Ground state of 4 particles with the Coulomb repulsion 1/r on a sphere under gravity

4 identical classical particles lie on the sphere ρ² + z² = 1, each with the energy U = 5(1 + z) (ρ is the distance from the z axis). Each of the 6 pairs adds v = 1/r, with r the straight-line distance. Enclose the lowest energy E₀ over all configurations.

Bounds are rounded outwards (lower ones down, upper ones up). Gaps come from the printed bounds.

The tangent in r² at r = 1.63 gives v ≥ 0.92024 − 0.11546r² (rounded outwards). All points lie in a ball of squared radius 1, so Σ_pairs r² ≤ 16, while U ≥ 0, and E₀ ≥ 3.67.

The best of 600 numerical descents (point group D4h), with its particles grouped by place on the meridian, and with distances and energies from the unrounded positions:
particles | ρ | z | azimuths φ (°) | nearest r | ΣU | Σv within
4 | 0.544 | −0.839 | 0 90 180 270 | 0.769 | 3.21355 | 7.04229
The total, verified and rounded up, gives E₀ ≤ 10.2559.

Let K(x, x′) = Σ_m K_m(s, s′) cos m(φ − φ′), s being the place on the meridian. If each K_m is a positive semidefinite form in a few functions of s, then Σ_ij K, with i = j included, is a sum of squares. Subtracting it and sharing the one-body terms among the pairs gives E₀ ≥ 6 min [v − 2K(x, x′) + W(x) + W(x′)] with W = [U − K(x, x)]/3. With functions adapted to the trial configuration above, a semidefinite program picks K at sampled positions, and the minimum is then bounded rigorously on small cells that cover all positions. Its dual, the relaxed optimum, is a pair distribution that no configuration need have. The table gives its (uncertified) particle count and mean z. Gaps are relative to 4a|v′(a)| = 5.20, with a = 0.769 the median nearest distance.
functions for m = 0, 1, … | relaxed optimum | lower bound | gap | seconds
3 1 | 4 at −0.84 | 9.969 | 5.5% | 6.6
4 2 | 4 at −0.85 | 9.969 | 5.5% | 6.2
5 3 2 | 4 at −0.84 | 10.2547 | 0.023% | 7.1

A harmonic costs nothing on a thin ring where its own sum vanishes. On the trial's largest row, the unrounded angles give Σ_ij cos m(φ − φ′) = 0 for m = 1 to 2. Most of the best kernel's gap of 0.0012 is lost in passing from sampled positions to whole cells.

In all, 10.2547 ≤ E₀ ≤ 10.2559, a gap of 0.023% against the tangent's 127%.